Casimir bounds for Cr₇Mn₆ as a 13-site fragment of the face-centred cubic lattice

Sites 1, 2, 3, 5, 8, 10, 11 are Cr³⁺ (s = 3/2); sites 4, 6, 7, 9, 12, 13 are Mn²⁺ (s = 5/2). H = Σ J Sᵢ·Sⱼ over 21 bonds (model values, cm⁻¹):
J = 8 on 4–8, 6–8, 7–8, 8–9, 8–12, 8–13
J = 4 on 1–3, 1–4, 2–5, 2–6, 3–7, 5–9, 10–11, 10–12, 11–13
J = 1 on 4–6, 4–7, 6–9, 7–12, 9–13, 12–13
Bound E₀, the lowest of its 7.6×10⁸ energies, by splitting H into solvable pieces.

Bounds are rounded outwards (lower ones down, upper ones up). Gaps, the slack and its shares come from the printed numbers.

If H is a sum of pieces, E₀ is at least the sum of their lowest eigenvalues. S(A) sums the spins on the sites A, so S(A)² = Σ s(s+1) + 2Σ Sᵢ·Sⱼ. Two such spins of sizes a and b, coupled to c (written a ⊗ b → c), have S(A)·S(B) = [c(c+1) − a(a+1) − b(b+1)]/2. Images are under the 6 symmetries generated by (1 2)(3 5)(4 6)(7 9)(10 11)(12 13) and (1 3)(2 10)(4 7)(5 11)(6 12)(9 13).

Minimizing each bond, E₀ ≥ −3×4×(3/2)×(3/2 + 1) − 6×4×(3/2)×(5/2 + 1) − 6×(5/2)×(5/2 + 1) − 6×8×(3/2)×(5/2 + 1) = −475.5. That would need S₈·S(4,6,7,9,12,13) = −6×5.25 = −31.5, below its minimum −24.

A star is a site with some of its neighbours. A linear program shares the couplings among stars:
  7.5 S₈·S(4,6,7,9,12,13) ≥ −7.5×(3/2)×(15 + 1) = −180
  0.5 S₄·S(1,6,7,8) ≥ −0.5×(5/2)×(8 + 1) = −11.25 [6 images]
  2 S₁·S(3,4) ≥ −2×(3/2)×(4 + 1) = −15; likewise S₂·S(5,6), S₃·S(1,7), S₅·S(2,9), S₁₀·S(11,12) and S₁₁·S(10,13)
  1.5 S₁·S₄ ≥ −1.5×(3/2)×(5/2 + 1) = −7.875; likewise S₂·S₆, S₃·S₇, S₅·S₉, S₁₀·S₁₂ and S₁₁·S₁₃
Pairs in several pieces get their full J: 2×2 = 4 on 1–3; 2 + 1.5 + 0.5 = 4 on 1–4; 2×0.5 = 1 on 4–6, 4–7; 7.5 + 0.5 = 8 on 4–8 (and pairs equivalent by symmetry). So E₀ ≥ −180 − 6×11.25 − 6×15 − 6×7.875 = −384.75. No weights do better: ⟨Sᵢ·Sⱼ⟩ = −2.25 on 1–3, 2–5, 10–11; −5.25 on 1–4, 2–6, 3–7, 5–9, 10–12, 11–13; −7 on 4–6, 7–12, 9–13; −6.25 on 4–7, 6–9, 12–13; −4 on 4–8, 6–8, 7–8, 8–9, 8–12, 8–13 obeys all such inequalities at this energy. But it makes S(4,6,8)² = 21.25 + 2×(−7 − 2×4) = −8.75, below its minimum 0.75.

Adding triangles:
  6 S₈·S(4,6,7,9,12,13) ≥ −6×(3/2)×(15 + 1) = −144
  2 S₁·S(3,4) ≥ −2×(3/2)×(4 + 1) = −15; likewise S₂·S(5,6), S₃·S(1,7), S₅·S(2,9), S₁₀·S(11,12) and S₁₁·S(10,13)
  0.5 S(4,6,8)² ≥ 0.5×(1/2)×(3/2) = 0.375; likewise S(7,8,12)² and S(8,9,13)²
  0.5 S(4,7,8)² ≥ 0.5×(1/2)×(3/2) = 0.375; likewise S(6,8,9)² and S(8,12,13)²
  2 S₁·S₄ ≥ −2×(3/2)×(5/2 + 1) = −10.5; likewise S₂·S₆, S₃·S₇, S₅·S₉, S₁₀·S₁₂ and S₁₁·S₁₃
Pairs in several pieces get their full J: 2×2 = 4 on 1–3, 1–4; 6 + 2×1 = 8 on 4–8 (and pairs equivalent by symmetry). Subtract the squares' s(s+1) terms, 3×3.75 + 6×8.75 = 63.75. So E₀ ≥ −144 − 6×15 + 3×0.375 + 3×0.375 − 6×10.5 − 63.75 = −358.5. Bicliques such as S(1,7)·S(3,4) gain nothing.

S(A)², S(B)² and S(A)·S(B) commute, so mixed pieces are solvable too, bonded or not:
  8 S₈·S(4,6,7,9,12,13) + (21/40) S(4,6,7,9,12,13)² is least at 3/2 ⊗ 11 → 19/2: 8×(−18) + (21/40)×132 = −747/10
  −(7/20) S(4,6)·S(8,12,13) + (1/8) S(4,6)² + (7/40) S(8,12,13)² is least at 0 ⊗ 1/2 → 1/2: −(7/20)×0 + (1/8)×0 + (7/40)×(3/4) = 21/160 [3 images]
  −(9/10) S(1,4)·S(3,7) + (31/40) S(1,4)² + (31/40) S(3,7)² is least at 1 ⊗ 1 → 2: −(9/10)×1 + (31/40)×2 + (31/40)×2 = 11/5 [3 images]
  −(3/10) S(4,7)·S(6,9) + (1/8) S(4,7)² + (1/8) S(6,9)² is least at 5 ⊗ 5 → 10: −(3/10)×25 + (1/8)×30 + (1/8)×30 = 0 [3 images]
  (49/20) S₁·S(3,4) + (9/20) S(3,4)² is least at 3/2 ⊗ 4 → 5/2: (49/20)×(−15/2) + (9/20)×20 = −75/8 [6 images]
  −(2/5) S₄·S₉ ≥ −(2/5)×(5/2)×(5/2) = −5/2; likewise S₄·S₁₂, S₆·S₇, S₆·S₁₃, S₇·S₁₃ and S₉·S₁₂
  −(1/20) S₄·S₁₃ ≥ −(1/20)×(5/2)×(5/2) = −5/16; likewise S₆·S₁₂ and S₇·S₉
Pairs in several pieces get their full J: 2×49/20 − 9/10 = 4 on 1–3; 49/20 + 31/20 = 4 on 1–4; 9/10 − 9/10 = 0 on 1–7; 21/20 + 1/4 − 3/10 = 1 on 4–6; 21/20 + 7/20 + 2×1/4 − 9/10 = 1 on 4–7; 8 + 7/20 − 7/20 = 8 on 4–8; 21/20 − 3/10 − 7/20 − 2/5 = 0 on 4–9; 21/20 − 1/20 − 3/10 − 2×7/20 = 0 on 4–13 (and pairs equivalent by symmetry). Subtract the squares' s(s+1) terms, (63/8)×(15/4) + (69/5)×(35/4) = 4809/32. So E₀ ≥ −747/10 + 3×21/160 + 3×11/5 − 6×75/8 − 6×5/2 − 3×5/16 − 4809/32 = −11607/40.

Any state's mean energy bounds E₀ from above. A collinear state with 4, 6, 7, 9, 12, 13 down frustrates 1–3, 2–5, 4–6, 4–7, 6–9, 7–12, 9–13, 10–11, 12–13 and gives −6×30 − 6×15 + 6×6.25 + 3×9 = −205.5. In a coupled state Sᵢ acts as gᵢS(A) (projection theorem), with g = 1 at first. Joining A to B adds the energy K times the product S(A)·S(B), where K = Σ J gᵢgⱼ over the bonds between them:
  S₁ with S₄, 3/2 ⊗ 5/2 → 1: product (2 − 3.75 − 8.75)/2 = −5.25, K = 4, energy −21; g scales by (3.75 − 5.25)/2 = −3/4 and 7/4.
  S₁₁ with S₁₃, 3/2 ⊗ 5/2 → 1: product (2 − 3.75 − 8.75)/2 = −5.25, K = 4, energy −21; g scales by (3.75 − 5.25)/2 = −3/4 and 7/4.
  S₂ with S₆, 3/2 ⊗ 5/2 → 1: product (2 − 3.75 − 8.75)/2 = −5.25, K = 4, energy −21; g scales by (3.75 − 5.25)/2 = −3/4 and 7/4.
  S₅ with S₉, 3/2 ⊗ 5/2 → 1: product (2 − 3.75 − 8.75)/2 = −5.25, K = 4, energy −21; g scales by (3.75 − 5.25)/2 = −3/4 and 7/4.
  S₁₀ with S₁₂, 3/2 ⊗ 5/2 → 1: product (2 − 3.75 − 8.75)/2 = −5.25, K = 4, energy −21; g scales by (3.75 − 5.25)/2 = −3/4 and 7/4.
  S(5,9) with S(10,12), 1 ⊗ 1 → 2: product (6 − 2 − 2)/2 = 1, K = 0, energy 0; g scales by 1/2 and 1/2.
  S₃ with S₇, 3/2 ⊗ 5/2 → 1: product (2 − 3.75 − 8.75)/2 = −5.25, K = 4, energy −21; g scales by (3.75 − 5.25)/2 = −3/4 and 7/4.
  S(2,6) with S(3,7), 1 ⊗ 1 → 2: product (6 − 2 − 2)/2 = 1, K = 0, energy 0; g scales by 1/2 and 1/2.
  S(1,4) with S(11,13), 1 ⊗ 1 → 2: product (6 − 2 − 2)/2 = 1, K = 0, energy 0; g scales by 1/2 and 1/2.
  S(2,3,6,7) with S(5,9,10,12), 2 ⊗ 2 → 4: product (20 − 6 − 6)/2 = 4, K = 4×(−3/8)×(−3/8) + 2×1×(7/8)×(7/8) = 67/32, energy 8.375; g scales by 1/2 and 1/2.
  S(1,4,11,13) with S(2,3,5,6,7,9,10,12), 2 ⊗ 4 → 6: product (42 − 6 − 20)/2 = 8, K = 2×4×(−3/8)×(−3/16) + 4×1×(7/16)×(7/8) = 67/32, energy 16.75; g scales by (6 + 8)/42 = 1/3 and 2/3.
  S(1…7,9…13) with S₈, 6 ⊗ 3/2 → 9/2: product (24.75 − 42 − 3.75)/2 = −10.5, K = 6×8×(7/24) = 14, energy −147.
So E₀ ≤ −6×21 + 8.375 + 16.75 − 147 = −247.875, with S = 9/2.

method | certified E₀ | relative gap to −266.76
21 bonds | ≥ −475.50 | 78%
+ 129 stars | ≥ −384.75 | 44%
+ 6 triangles | ≥ −358.50 | 34%
+ 9 bicliques | ≥ −358.50 | 34%
25 pieces as above | ≥ −290.18 | 8.8%
best mixed pieces found on pairs, ≤ 6 connected sites, stars or bicliques (0.3 s) | ≥ −286.72 | 7.5%
SDP, ⟨O†O⟩ ≥ 0 for O linear in the spins (16 moments, <0.1 s) | ≥ −355.48 | 33%
SDP, O quadratic (558 moments, 0.8 s) | ≥ −271.40 | 1.7%
collinear | ≤ −205.50 | 23%
coupled | ≤ −247.87 | 7.1%
matrix-product state (80 multiplets kept, S = 11/2, 4 s) | ≤ −266.76 | 0

Uncertified ⟨Sᵢ·Sⱼ⟩, averaged over images, in the matrix-product state (coupled state in brackets): −1.59 (0.56) on 1–3, −4.55 (−5.25) on 1–4, 0.91 (3.06) on 4–6, 0.55 (3.06) on 4–7, −2.98 (−3.06) on 4–8. The last split's slack, −266.76 + 290.175 = 23.415, divides among its pieces by how far their means in that state (from unrounded correlations) exceed their minima:
piece | mean | minimum | share with images
−0.9 S(1,4)·S(3,7) + 0.775 S(1,4)² + 0.775 S(3,7)² | 4.47 | 2.2 | 29%
2.45 S₁·S(3,4) + 0.45 S(3,4)² | −8.56 | −9.375 | 21%
−0.35 S(4,6)·S(8,12,13) + 0.125 S(4,6)² + 0.175 S(8,12,13)² | 1.75 | 21/160 | 21%
−0.3 S(4,7)·S(6,9) + 0.125 S(4,7)² + 0.125 S(6,9)² | 0.82 | 0 | 11%
−0.4 S₄·S₉ | −2.13 | −2.5 | 9%
8 S₈·S(4,6,7,9,12,13) + 0.525 S(4,6,7,9,12,13)² | −73.3 | −74.7 | 6%
−0.05 S₄·S₁₃ | −0.06 | −0.3125 | 3%